Pairing of 14 active electrons in shells on a sphere's surface: quasi-spin bounds

Above one frozen level, the model keeps four levels (l=1, l=2, l=3, l=4) at ε = 0, 2, 5, 9 (in model units), with room for Ω = 3, 5, 7, 9 time-reversed pairs. All 14 electrons are paired (seniority 0). With p_j pairs in level j, and S₊ = Σ S_j₊ creating a pair in any state,
H = 4 p₂ + 10 p₃ + 18 p₄ − G S₊S₋, G = 2.
Bound the lowest energy E in this sector.

Bounds are rounded outwards (lower ones down, upper ones up), and the terms that go into them to the safe side. Gaps come from the printed numbers, unless stated otherwise.

The levels are quasi-spins 3/2, 5/2, 7/2, 9/2, with S_j₊S_j₋ = p_j(Ω_j − p_j + 1). The Fermi sea p = (3, 4, 0, 0) gives E ≤ 16 − 2·(3·1 + 4·2) = −6. The total quasi-spin is ≤ 12, so its Casimir gives S₊S₋ ≤ 7·18 = 126 and E ≥ 16 − 2·126 = −236. The state φ that attains 126 fills each level to 7/24, and has energy (7/24)·252 − 252 ≤ −178.5.

Cauchy–Schwarz. With weights w = 0.14, 0.24, 0.29, 0.33 of sum 1, S₊S₋ ≤ Σ S_j₊S_j₋/w_j, so H ≥ Σ f_j(p_j) with convex f_j:
f₁ = −(2/0.14) p(4 − p), increments −42.9, −14.3, 14.3
f₂ = 4 p − (2/0.24) p(6 − p), increments −37.7, −21.0, −4.3, 12.3, 29.0
f₃ = 10 p − (2/0.29) p(8 − p), increments −38.3, −24.5, −10.7, 3.1, 16.9, 30.7, 44.5
f₄ = 18 p − (2/0.33) p(10 − p), increments −36.5, −24.4, −12.3, −0.2, …, 60.4
The 7 smallest increments end at −21.0 (next: −14.3) and give p = (1, 2, 2, 2), so E ≥ −42.86 − 58.67 − 62.76 − 60.97 ≥ −225.3.

Pair vibrations (RPA). Close the lowest two levels, with eight pairs and energy 20. Let b = S_j₋/√Ω_j above and S_j₊/√Ω_j below. Then b†b is at most the number of excitations and [b, b†] ≤ 1, so Bogoliubov's sum of squares for true bosons, if stable, still bounds H from below. Give the bosons the coupling 0.19, and bound the other 1.81 of G by the Casimir. The modes solve
3/z + 5/(z − 4) + 7/(10 − z) + 9/(18 − z) = 1/0.19.
At z = 6.43 the left side is at most 0.4666 + 2.0577 + 1.9608 + 0.7779 < 1/0.19, so this chemical potential is stable, and the roots below that are ≤ 0.55 and 6.43. Their shifts from the closed levels give the zero-point energy, and the missing pair counts at the chemical potential, so E ≥ 20 − 6.43 − (0.55 − 0) − (6.43 − 4) − 1.81·126 ≥ −217.5.

Two-level pieces. Write H as a sum of three pieces, each with one step of the spectrum and a share of G, so that E is at least the sum of their minima. With q pairs above level k, a piece is tridiagonal in q, for two quasi-spins that Perron–Frobenius makes maximal.
k | piece | quasi-spins | q | lowest ≥
1 | 4 q − 0.36 S₊S₋ | 3/2, 21/2 | 4 to 7 | −22.06
2 | 6 q − 0.72 S₊S₋ | 4, 8 | 0 to 7 | −65.23
3 | 8 q − 0.92 S₊S₋ | 15/2, 9/2 | 0 to 7 | −98.27
Piece 1 has diagonal (−11, −12.04, −11.64, −9.8) and off-diagonal −0.36·(√255, √384, √315). Shifted by 22.06, its pivots are 11.1, 7.03, 3.34, 0.047 > 0.
Piece 2 has diagonal (−10.08, −18.48, −24, −26.64, −26.4, −23.28, −17.28, −8.4) and off-diagonal −0.72·(√224, √540, √840, √1040, √1080, √924, √560). Shifted by 65.23, its pivots are 55.2, 44.6, 35.0, 26.1, 18.2, 11.2, 5.14, 0.33 > 0.
Piece 3 has diagonal (−57.96, −55.48, −49.32, −39.48, −25.96, −8.76, 12.12, 36.68) and off-diagonal −0.92·(√567, √960, √1155, √1152, √975, √672, √315). Shifted by 98.27, its pivots are 40.3, 30.9, 22.6, 15.6, 9.85, 5.77, 11.7, 112 > 0.
Summing all three, E ≥ −185.56.

Barta. No off-diagonal element of H is positive, so E is at least the least local energy Hψ/ψ of any ψ > 0. With the amplitude Π x_j^p_j on each placement of the 7 pairs, Hψ/ψ = Σ 2ε_j p_j − G[7 + (Σ p_j/x_j)(Σ (Ω_j − p_j) x_j)]. For x = 1, 0.907, 0.795, 0.682, the five lowest of the 96 fillings p and the highest are
(0, 0, 0, 7): 126 − 2·(7 + 10.264·14.464) ≥ −184.92
(3, 4, 0, 0): 16 − 2·(7 + 7.4102·12.61) ≥ −184.89
(2, 5, 0, 0): 20 − 2·(7 + 7.5127·12.703) ≥ −184.87
(0, 0, 7, 0): 70 − 2·(7 + 8.8051·13.673) ≥ −184.79
(0, 0, 1, 6): 118 − 2·(7 + 10.0556·14.351) ≥ −184.62
(3, 0, 0, 4): 72 − 2·(7 + 8.8652·13.51) ≥ −181.54
So E ≥ −184.92.

The projected BCS state (S₁₊ + 0.91 S₂₊ + 0.8 S₃₊ + 0.68 S₄₊)⁷|0⟩/7! has a squared norm of about 17092, the t⁷ coefficient of (1 + t)³ (1 + 0.8281 t)⁵ (1 + 0.64 t)⁷ (1 + 0.4624 t)⁹. It has ⟨p⟩ ≈ 1.19, 1.75, 2.03, 2.03 and, from unrounded values, Σ 2ε_j⟨p_j⟩ ≤ 63.9393 and ⟨S₊S₋⟩ ≥ 123.58908, so E ≤ 63.9393 − 2·123.58908 ≤ −183.238. Barta's least and greatest local energies Hψ/ψ for a converged ψ > 0 (96 components, 10 ms) give −183.241 ≤ E ≤ −183.240, with ⟨p⟩ ≈ 1.18, 1.75, 2.03, 2.04. That upper bound is a gain of 177.24 on the sea, of which this projected state misses 0.0011%.

The column G = 2 gives the gap from each lower bound above to −183.240, as a share of that gain. The other two use their own gains, and retuned, unrounded bounds.
method | G = 0.5 | G = 2 | G = 8 | time
Casimir | 215% | 30% | 6.5% | <1 ms
Cauchy–Schwarz | 55% | 24% | 18% | 20 ms
bosons | 113% | 19% | 4.4% | 50 ms
two-level pieces | 38% | 1.3% | 0.065% | 10 ms
Barta | 25% | 0.95% | 0.047% | 30 ms